The anatomy of a DQG certificate for triplet p-benzyne (C₆H₄) with C2–H1 at 2.2 Å, (8e, 8o)

The model geometry, chosen for the triplet, is planar D2h, with these bond lengths in Å: C1–C2, C1–C6, C3–C4, C4–C5 1.38; C2–C3, C5–C6 1.41; C2–H1, C3–H2, C5–H3, C6–H4 1.09. Angles: C6–C1–C2 127°, H1–C2–C1 122°. From there C2–H1 is set to 2.2 Å, the pieces moving rigidly. H is the Coulomb Hamiltonian of 8 electrons in the 8 natural orbitals of a ³A′ CASSCF/6-31G solution, with 16 inner orbitals (14 a′, 2 a″) kept full. This finite model is defined by its integrals in double precision, and its lower bounds say nothing about the continuum.

Orbitals (Cs labels; main atomic weights):
1 (a′): σ(C2–C3); C3 2p 39%, C2 2p 31%, C2 2s 17%
2 (a″): π(C1–C2, C2–C3); C2 2p 47%, C3 2p 35%
3 (a′): σ(C2–H1); C2 2p 39%, H1 1s 36%
4 (a′): nonbonding; C1 2p 41%, C4 2p 37%
5 (a′): nonbonding; C4 2p 36%, H1 1s 23%, C1 2p 20%
6 (a′): σ*(C2–H1); H1 1s 36%, C2 2p 35%
7 (a″): π*(C1–C2, C2–C3); C2 2p 46%, C3 2p 34%
8 (a′): σ*(C2–C3); C2 2p 31%, C3 2p 29%, C3 2s 20%

The determinant Φ with occupations |22211000⟩ and unpaired spins up lies at −229.0990 hartree. E is H's lowest triplet eigenvalue, in millihartree (mEh) from there, and −E will be called the correlation energy. Which spin and symmetry blocks of the D, Q and G conditions carry the lower bound, and which squares hold its slack?

Energy bounds are rounded outwards (lower ones down, upper ones up). The gaps and percentages that follow come from the printed numbers, except the channels' shares in Φ and Ψ, which are rounded to add up to 100%.

⟨H⟩ is linear in the one- and two-electron density matrices (the moments), so its minimum under conditions that every state obeys is a lower bound, here certified in interval arithmetic. The minimizing moments are called the optimum. With annihilators a, occupations n = a†a and their total N, ⟨B†B⟩ ≥ 0 for any linear combination B of monomials aa (D), a†a† (Q) or a†a (G). For aaa (T1) or a†aa (T2), the three-electron terms cancel in ⟨B†B + BB†⟩ ≥ 0. T2′ is ⟨B†B + CC†⟩ ≥ 0, where C is of type a†aa and B adds single annihilators to it. The moments are averaged over the triplet (Φ's and Ψ's below, too), and obey the sum rules ⟨S²⟩ = 2 and ⟨X(N − 8)⟩ = 0 for X = 1 or a†a. So the 8 electrons form 9 singlet and 19 triplet pairs, as do the 8 holes. The singlet operators are P(p,q) = (a_p↑a_q↓ + a_q↑a_p↓)/√2, P(p,p) = a_p↑a_p↓ and C(p,q) = (a†_p↑a_q↑ + a†_p↓a_q↓)/√2, and the triplets are represented by R(p,q) = a_p↑a_q↑ and M(p,q) = a†_p↑a_q↓. Each condition thus splits into a singlet and a triplet channel, which are matrices with a row for each operator.

Full CI (1,176 ³A′ functions) gives a state Ψ with the leading weights |22211000⟩ 0.761, |22111100⟩ 0.088, |22011200⟩ 0.082, |20211020⟩ 0.012, |22120100⟩ 0.0074, |21111110⟩ 0.0069 and occupations 1.979, 1.950, 1.696, 1.002, 1.000, 0.305, 0.050, 0.019. Ψ proves E ≤ −144.912 and is numerically exact, so a lower bound's gap to that is its own slack. DQG gives E ≥ −162.27 in 0.2 s, a gap of 17.358 mEh, or 12% of the correlation energy.

The multipliers found write H − L = Σ w B†B, with L the bound and w ≥ 0 in mEh, up to the sum rules and the spin average. So in Φ the squares add up to −L = 162.27 mEh. These are the largest, with the leading terms of each normalized B (all such details are uncertified).
block | terms of B that annihilate Φ | its other terms | w | ⟨B†B⟩ in Φ | product
G singlet A′ | 0.82 C(1,8) − 0.37 C(2,7) + 0.12 C(4,5) + … | −0.14 C(7,2) + 0.12 C(5,5) + 0.11 C(4,4) − 0.10 C(3,3) + 0.10 C(8,1) + … | 1136 | 0.039 | 44.3
G singlet A′ | 0.39 C(4,5) + 0.38 C(4,6) + 0.36 C(5,4) + … | 0.17 C(6,4) − 0.17 C(4,3) − 0.16 C(4,4) − 0.15 C(6,5) + 0.15 C(5,3) + … | 357 | 0.054 | 19.3
G singlet A′ | 0.47 C(8,8) + 0.34 C(3,6) − 0.21 C(6,6) + … | 0.44 C(1,1) − 0.31 C(5,5) − 0.29 C(4,4) − 0.22 C(3,3) + 0.14 C(6,3) + … | 775 | 0.023 | 17.8
G singlet A′ | 0.37 C(1,8) − 0.35 C(5,6) − 0.34 C(4,5) + … | −0.32 C(4,4) + 0.26 C(3,3) − 0.22 C(5,5) + 0.16 C(5,3) − 0.15 C(6,5) + … | 488 | 0.027 | 13.2
That is 58% of the sum.

In Ψ they add up to the gap, and the bound would be exact if every B annihilated Ψ. These are the largest there.
block | terms of B that annihilate Φ | its other terms | w | ⟨B†B⟩ in Ψ | product
G triplet A′ | 0.64 M(3,6) + 0.45 M(1,6) + 0.41 M(1,3) + … | −0.18 M(6,3) + 0.12 M(5,5) + 0.10 M(4,4) − 0.06 M(4,5) − 0.05 M(5,4) + … | 165 | 0.011 | 1.82
G singlet A′ | 0.82 C(1,8) − 0.37 C(2,7) + 0.12 C(4,5) + … | −0.14 C(7,2) + 0.12 C(5,5) + 0.11 C(4,4) − 0.10 C(3,3) + 0.10 C(8,1) + … | 1136 | 0.00099 | 1.12
G singlet A′ | 0.47 C(8,8) + 0.34 C(3,6) − 0.21 C(6,6) + … | 0.44 C(1,1) − 0.31 C(5,5) − 0.29 C(4,4) − 0.22 C(3,3) + 0.14 C(6,3) + … | 775 | 0.0013 | 1.01
G triplet A′ | 0.66 M(8,8) + 0.59 M(1,1) + 0.29 M(7,7) + … | 0.02 M(6,5) − 0.02 M(5,1) + 0.01 M(4,5) − 0.01 M(5,3) + 0.01 M(6,3) + … | 423 | 0.0022 | 0.931
That is 28% of the sum.

Each channel's share of those two sums, over all its squares before rounding, and the bound without it:
channel | rows | in Φ | in Ψ | E ≥ without it | factor on the gap
D singlet | 36 | 8% | 7% | −167.2 | ×1.28
D triplet | 28 | < 1% | 6% | −164.08 | ×1.10
Q singlet | 36 | 10% | 7% | −166.9 | ×1.27
Q triplet | 28 | < 1% | 2% | −162.36 | ×1.01
G singlet | 64 | 68% | 46% | −745 | ×34.6
G triplet | 64 | 14% | 32% | −173.7 | ×1.66

Without the G singlet, the optimum violates G, for example on orbitals 1 [σ(C2–C3)], 4, 5 [nonbonding] and 8 [σ*(C2–C3)]. Take B₁ = a†₅↑a₁↑ and B₂ = a†₄↑a₈↑.
rounded mean of | Ψ | optimum
B₁†B₁ = n₁↑(1−n₅↑) = n₁↑ − n₁↑n₅↑ | 0.495 | 0.328
B₂†B₂ = (1−n₄↑)n₈↑ = n₈↑ − n₄↑n₈↑ | 0.005 | −0.014
B₁†B₂ = a†₁↑a₅↑a†₄↑a₈↑ = a†₁↑a†₄↑a₈↑a₅↑ | 0.002 | 0.191
The last column's −0.014 for B₂ is already impossible, and the cross term makes it worse. For B = B₁ − 2B₂, ⟨B†B⟩ = 0.328 − 4×0.014 − 4×0.191 = −0.492, against 0.507 in Ψ.

Without the G triplet, the optimum violates G, for example on orbitals 2 [π(C1–C2, C2–C3)], 3 [σ(C2–H1)], 6 [σ*(C2–H1)] and 7 [π*(C1–C2, C2–C3)]. Take B₁ = a†₇↑a₂↓, B₂ = a†₆↑a₃↓ and B₃ = a†₂↑a₇↓.
rounded mean of | Ψ | optimum
B₁†B₁ = n₂↓(1−n₇↑) = n₂↓ − n₂↓n₇↑ | 0.968 | 0.956
B₂†B₂ = n₃↓(1−n₆↑) = n₃↓ − n₃↓n₆↑ | 0.823 | 0.852
B₃†B₃ = (1−n₂↑)n₇↓ = n₇↓ − n₂↑n₇↓ | 0.018 | 0.025
B₁†B₂ = a†₂↓a₇↑a†₆↑a₃↓ = −a†₂↓a†₆↑a₇↑a₃↓ | 0.019 | 0.017
B₁†B₃ = a†₂↓a₇↑a†₂↑a₇↓ = −a†₂↑a†₂↓a₇↓a₇↑ | 0.122 | 0.165
B₂†B₃ = a†₃↓a₆↑a†₂↑a₇↓ = −a†₂↑a†₃↓a₇↓a₆↑ | 0.037 | 0.094
For B = B₁ + B₂ − 6B₃, the last column gives ⟨B†B⟩ = 0.956 + 0.852 + 36×0.025 + 2×0.017 − 12×0.165 − 12×0.094 = −0.366, against 0.569 in Ψ.

Without the D singlet, the optimum violates D, for example on orbitals 5 [nonbonding] and 6 [σ*(C2–H1)]. Take B₁ = a₆↓a₆↑ and B₂ = a₅↓a₅↑.
rounded mean of | Ψ | optimum
B₁†B₁ = n₆↑n₆↓ | 0.091 | 0.120
B₂†B₂ = n₅↑n₅↓ | 0.015 | 0.001
B₁†B₂ = a†₆↑a†₆↓a₅↓a₅↑ | −0.003 | −0.043
In the last column the cross term's size exceeds the Cauchy–Schwarz limit √(0.120×0.001) = 0.011. For B = B₁ + 2B₂, ⟨B†B⟩ = 0.120 + 4×0.001 − 4×0.043 = −0.048, against 0.139 in Ψ.

Without the Q singlet, the optimum violates Q, for example on orbitals 1 [σ(C2–C3)] and 5 [nonbonding]. Take B₁ = a†₅↑a†₅↓ and B₂ = a†₁↑a†₁↓.
rounded mean of | Ψ | optimum
B₁†B₁ = (1−n₅↑)(1−n₅↓) = 1 − n₅↑ − n₅↓ + n₅↑n₅↓ | 0.015 | 0.024
B₂†B₂ = (1−n₁↑)(1−n₁↓) = 1 − n₁↑ − n₁↓ + n₁↑n₁↓ | 0.005 | 0.009
B₁†B₂ = a₅↓a₅↑a†₁↑a†₁↓ = a†₁↑a†₁↓a₅↓a₅↑ | 0.000 | −0.047
In the last column the cross term's size exceeds the Cauchy–Schwarz limit √(0.024×0.009) = 0.015. For B = B₁ + B₂, ⟨B†B⟩ = 0.024 + 0.009 − 2×0.047 = −0.061, against 0.020 in Ψ.

Without the D triplet, the optimum violates D, for example on orbitals 2 [π(C1–C2, C2–C3)] and 7 [π*(C1–C2, C2–C3)]. For B = a₇↑a₂↑, B†B = n₂↑n₇↑ has the mean 0.003 in Ψ, but −0.003 in that optimum.

Dropping a single symmetry block of G gives these lower bounds, and factors on the gap.
symmetry | rows | singlet | triplet
A′ | 40 | −741 (×34.3) | −173.6 (×1.65)
A″ | 24 | −167.5 (×1.30) | −162.35 (×1.00)

Adding three-index channels to DQG, one at a time:
added | rows | E ≥ | gap closed | seconds
T1 doublet | 168 | −150.98 | 65% | 0.4
T1 quartet | 56 | −160.38 | 11% | 0.2
T2′ doublet | 520 | −145.938 | 94% | 3.0
T2′ quartet | 224 | −155.03 | 42% | 0.5
all four | 968 | −145.821 | 95% | 3.9